The transverse-field Ising model on a tetrahedron with a bridging site beside each edge, at Γ = 1

With Pauli matrices on 10 sites, H = C − Γ Σ Xᵢ and C = Σ J ZᵢZⱼ over 18 bonds:
J = −1 on 1–2, 1–3, 1–4, 1–5, 1–6, 1–7, 2–3, 2–4, 2–5, 2–8, 2–9, 3–4, 3–6, 3–8, 3–10, 4–7, 4–9, 4–10
Bound the lowest energy E₀.

Bounds are rounded outwards (lower ones down, upper ones up), and the values g(b) are rounded down before they are summed. Errors come from the printed bounds.

C is least, −18, in 2 configurations, such as all up. So −18 − 10×1 = −28 ≤ E₀ ≤ −18. Give each site half of its bonds' energy, of size at most ½Σ|J|. Xᵢ anticommutes with that, so E₀ ≥ −6×√(1² + 1²) − 4×√(1² + 3²) ≥ −21.135.

No off-diagonal element is positive, so E₀ ≥ min Hψ/ψ over configurations, for any ψ > 0 (Barta). Take ψ = r^(C/2) with r = 0.68. If flipping site i raises C by 2bᵢ, then Hψ/ψ = Σ g(bᵢ) with g(b) = −b/2 − 0.68ᵇ, which is at least −3.099 at b = 6, −2.214 at 4, −1.463 at 2, −1 at 0, −1.163 at −2, −2.677 at −4, −7.115 at −6. The worst configuration at each value of C:
C | configurations | down spins of the worst | Hψ/ψ
−18 | 2 | {} | 4g(6) + 6g(2) ≥ −21.174
−14 | 12 | {5} | 2g(6) + 2g(4) + 5g(2) + g(−2) ≥ −19.104
−10 | 30 | {5,6} | g(6) + 2g(4) + 5g(2) + 2g(−2) ≥ −17.168
−6 | 104 | {1} | 3g(4) + 3g(2) + 3g(0) + g(−6) ≥ −21.146
−2 | 318 | {3,5} | g(4) + 4g(2) + 3g(0) + g(−2) + g(−6) ≥ −19.344
2 | 396 | {4,5,6} | 3g(2) + 4g(0) + 2g(−2) + g(−6) ≥ −17.83
6 | 162 | {2…7} | 6g(0) + 3g(−2) + g(−6) ≥ −16.604
So Barta's bound is E₀ ≥ −21.174.

The eigenvector certifies −19.77450 ≤ E₀ ≤ −19.77449. It has mean X ≈ 0.34, and weight ≈ 0.69 on the 2 minima of C. Optimized Barta and Rayleigh bounds, with sizes counted after symmetry, and errors from that upper end relative to the 1.77449 that it gains below −18:
  log ψ ∝ C (1 parameter): −21.167 (78%) and −19.554 (12%)
  a weight per bond (2 parameters): −20.502 (41%) and −19.572 (11%)
  + ZᵢZⱼ at distance 2 (4 parameters): −19.969 (11%) and −19.705 (3.9%)
  + all ZᵢZⱼ (5 parameters): −19.928 (8.7%) and −19.708 (3.7%)
  + any function of each bᵢ (9 parameters): −19.790 (0.87%) and −19.7733 (0.067%)
Minimizing ⟨H⟩ subject only to ⟨O†O⟩ ≥ 0 needs no enumeration. It gives −19.942 (9.4%; 17 moments) with O spanned by 1 and single Paulis, −19.942 (9.4%; 32 moments) with bond ZZ too and −19.7788 (0.24%; 143 moments, 0.3 s) with all bond strings.

The two simple lower bounds at other fields, each retuned:
Γ | anticommutation ≥ | r | Barta ≥ | E₀ ≤
0.25 | −18.23 | 0.53 | −18.45 | −18.11
3 | −35.95 | 0.8337 | −34.55 | −32.39
10 | −102.07 | 0.9484 | −101.10 | −100.49